Seven electrons in a three-dimensional parabolic dot

N = 7 electrons have H = Σ½(pᵢ² + rᵢ²) + ΣV(rᵢⱼ) on ℝ³, in oscillator units, with V = 0.25/r for each of 21 pair distances r. This is Hooke's atom with ω = 16 in atomic units. E is the ground-state energy.

Bounds are rounded outwards (lower ones down, upper ones up), and the constants in the Onsager bound in the safe direction. Gaps come from the printed numbers.

Filling shells gives 2 × 1.5 + 5 × 2.5 = 15.5 for V = 0, of which 14 is internal. Keeping fractions x of the internal kinetic energy and y of the trap leaves 14√(xy).

Tangent: convexity in r² gives 1/r ≥ 3/(2 × 2.25) − r²/(2 × 2.25³). Over 21 pairs that uses 7 × 0.25/2.25³ = 0.15364 of the trap, so E ≥ 1.5 + 14√0.84636 + 7.875/2.25, at least 17.87.

Pairs: give them 0.1 of the kinetic energy and 0.25 of the trap, as 0.2p²/7 + 0.25r²/14 + 0.25/r each. Its levels are certified to be at least 0.2368 if even and 0.2525 if odd, and the Young diagram [2³,1] allows the most even pairs, (21 − 6)/2 = 7.5. So E ≥ 1.5 + 14√(0.9 × 0.75) + 7.5 × 0.2368 + 13.5 × 0.2525 ≥ 18.18. Giving them everything, as Hall and Post do, yields 17.48.

Onsager: centre a countercharge 7 on the centre of mass, ρ = 0, filling a ball of radius 2.25. Its potential is at least 10.5(1 − ρ²/15.1875)/2.25, and its self-energy is 29.4/2.25. Spreading each electron in a ball of radius 2.25/∛7 costs at most 0.9∛7/2.25. As field energy is positive, ΣV + 0.153636 × ½Σρᵢ² ≥ 0.25 × (19.6000 − 5.3563) up to rounding, so E ≥ 1.5 + 14√0.846364 + 3.5609, at least 17.94.

From above, average the C(6, 5) determinants of least quanta at internal frequency Ω. By relative quanta q, with 1/r in units of √(Ω/2π):
q | pairs | ⟨1/r⟩ | product
0 | 11/2 | 2 | 11.000
1 | 27/2 | 4/3 | 18.000
2 | 2 | 7/6 | 2.333
The sum is 31.333, so the energy is 1.5 + 7(Ω + 1/Ω) + 3.125√Ω, and Ω = 0.9 gives E ≤ 18.55.

Relative to the shift 18.55 − 15.5, the gaps are 22% for the tangent, 12% for pairs and 20% for Onsager, so 18.18 ≤ E ≤ 18.55.

For other N:
N | free | tangent point | tangent bound | radius | Onsager | Ω | upper
3 | 5.5 | 2.05 | 5.87 | 2.1 | 5.83 | 0.94 | 6.00
6 | 13 | 2.25 | 14.71 | 2.2 | 14.72 | 0.91 | 15.21
8 | 18 | 2.3 | 21.14 | 2.25 | 21.28 | 0.89 | 22.02
14 | 39 | 2.55 | 48.19 | 2.5 | 49.13 | 0.86 | 50.75